The Hartree–Fock weight in PCO⁻, from energy moments

PCO⁻ is linear, in the order P–C–O along z. It has P–C = 1.62 Å and C–O = 1.21 Å. Ĥ is the Coulomb Hamiltonian of 16 electrons (14 more are frozen) in 11 orbitals: 6σ² 7σ² 8σ² 2π⁴ 9σ² 3π⁴ of Hartree–Fock (RHF) in aug-cc-pVDZ, and the lowest 3 of the 4 virtual combinations closest to the STO-3G space. Its rounded integrals define a finite-basis problem, not the continuum one. Energies are in mEh, with totals counted from E(RHF) = −453.498 Eh. The Fock levels are 6σ −1217 (69% on O), 7σ −710 (50% on C), 8σ −504 (78% on O), 2π −384 (67% on O), 9σ −284 (81% on P), 3π −103 (70% on P), 4π 460 (56% on C) and 10σ 667 (52% on P). Percentages are uncertified weights of orbitals on atoms and, below, of vectors in excitations i → a of the RHF determinant (only the largest are listed).

ψ is the lowest of 2377 ¹A₁ states (in C₂v), with energy E₀. Bound w = |⟨Φ|ψ⟩|², for the RHF determinant Φ, from its Lanczos coefficients a_k (diagonal) and b_k, which encode its energy moments, and a sharp floor under the second level. Bounds are rounded outwards. Widths are taken from the printed bounds; other table entries, intermediate steps and diagnostics use unrounded values.

As exceptions, (V/D)², the share of the variance and the share of the slack come from the printed numbers.

The second ¹A₁ level (89% 3π → 4π), rounded down, is β = 159. A verified Cholesky factorization of Ĥ − β plus a rank-one term proves that only ψ lies below it (this step needs the whole matrix, and is not timed below). So w is Φ's whole weight below 159. These are the heaviest excitations in ψ, each with the norm V and mean energy D of its part of ĤΦ, and the first-order weight (V/D)² (all uncertified):
excitation | coupling V | energy D | (V/D)² | weight in ψ
3π² → 4π² | 175 | 968 | 0.033 | 0.029
2π² → 4π² | 193 | 1483 | 0.017 | 0.016
9σ 3π → 4π 10σ | 128 | 1253 | 0.010 | 0.0072
7σ 3π → 4π 10σ | 109 | 1525 | 0.0051 | 0.0045
2π → 4π | 0 | – | 0 | 0.0028

Their V² make up 67% of the variance, b₁² = 378.31². With a₁ = 0, Cantelli's inequality gives w ≥ 159²/(159² + 378.31²) ≈ 0.150. Next, a₂ = 1699.16, so the Ritz values are 849.58 ∓ √(849.58² + 378.31²) = −80.42 and 1779.58. As E₀ is below the first, averaging (Ĥ − 1779.58)² in Φ gives w ≤ (378.31² + 1779.58²)/1860.00² ≈ 0.957 (Gauss). For the other side, the pivots of the Lanczos matrix minus β start from d₁ = −159, with d₂ = 1699.16 − 159 + 378.31²/159 = 2440.3. Closing the chain with a* = β + b₂²/d₂ = 159 + 911.01²/2440.3 = 499.1 makes β an eigenvalue, with the levels −200.6, 159 and 2239.8 (Gauss–Radau) and the lowest eigenvector (1, −0.5302, 0.6903). No spectrum with these moments has less weight below β (Chebyshev–Markov–Stieltjes), so w ≥ 1/(1 + 0.5302² + 0.6903²) ≈ 0.568.

Repeating this for 10 steps (51 ms to find a_k and b_k), the lowest levels also enclose E₀ (Lehmann, Ritz). The last column uses the uncertified w = 0.92137:
k | a_k | b_k | d_k | a* | E₀ ≥ | E₀ ≤ | w ≥ | w ≤ | width/(1 − w)
1 | 0 | 378 | −159 | −741 | −900.1 | 0 | 0.150 | 1 | 11
2 | 1699 | 911 | 2440 | 499 | −200.6 | −80.4 | 0.568 | 0.957 | 4.9
3 | 3156 | 1690 | 2657 | 1234 | −127.2 | −93.1 | 0.779 | 0.939 | 2.0
4 | 4536 | 2359 | 3302 | 1845 | −109.1 | −96.6 | 0.861 | 0.932 | 0.90
5 | 5238 | 2626 | 3393 | 2191 | −103.3 | −98.0 | 0.893 | 0.927 | 0.43
6 | 5558 | 2589 | 3366 | 2150 | −101.0 | −98.7 | 0.908 | 0.925 | 0.22
7 | 5318 | 2718 | 3168 | 2490 | −100.2 | −99.0 | 0.9142 | 0.9231 | 0.11
8 | 6146 | 2406 | 3656 | 1743 | −99.61 | −99.17 | 0.9183 | 0.9223 | 0.051
9 | 4734 | 2507 | 2992 | 2260 | −99.43 | −99.23 | 0.9199 | 0.9219 | 0.025
10 | 5372 | 2553 | 3112 | 2253 | −99.353 | −99.262 | 0.92066 | 0.92164 | 0.012

At k = 3, 89% of the slack is in the lower bound, whose spectrum puts 0.18 at 159. The true second level has no weight, and the heaviest excited levels have 0.0081 at 500 (61% 2π → 4π), 0.0050 at 665 (45% 3π² → 4π²) and 0.0056 at 1152 (38% 2π² → 4π²), uncertified. Lowering β to 30 or −48 would leave w ≥ 0.523 or 0.121. Knowing E₀ = −99.29 would give Eckart's w ≥ 159/258.29 ≈ 0.615, and Gordon's w ≤ 1/(1 + (99.29/378.31)²) ≈ 0.936, and then [0.869, 0.927] at k = 2, [0.905, 0.924] at k = 3 and [0.9149, 0.9225] at k = 4.

Varying C–O, with new orbitals each time:
C–O | b₁ | a₂ | b₂ | β | w ≥ (Cantelli) | w at k = 2 | w later | heaviest excitation
1.10 Å | 375 | 1760 | 888 | 188 | 0.200 | [0.642, 0.961] | [0.9285, 0.9318] at k = 8 | 2.3% 3π² → 4π²
1.21 Å | 378 | 1699 | 911 | 159 | 0.150 | [0.568, 0.957] | [0.9183, 0.9223] at k = 8 | 2.9% 3π² → 4π²
1.40 Å | 383 | 1583 | 881 | 128 | 0.100 | [0.495, 0.951] | [0.9022, 0.9072] at k = 8 | 3.5% 3π² → 4π²
1.60 Å | 375 | 1365 | 750 | 105 | 0.072 | [0.471, 0.939] | [0.8793, 0.8823] at k = 10 | 3.7% 3π² → 4π²
1.90 Å | 348 | 1187 | 635 | 77 | 0.046 | [0.441, 0.932] | [0.8470, 0.8501] at k = 11 | 4.7% 3π² → 4π²

So w falls at each step from 1.10 Å to 1.90 Å.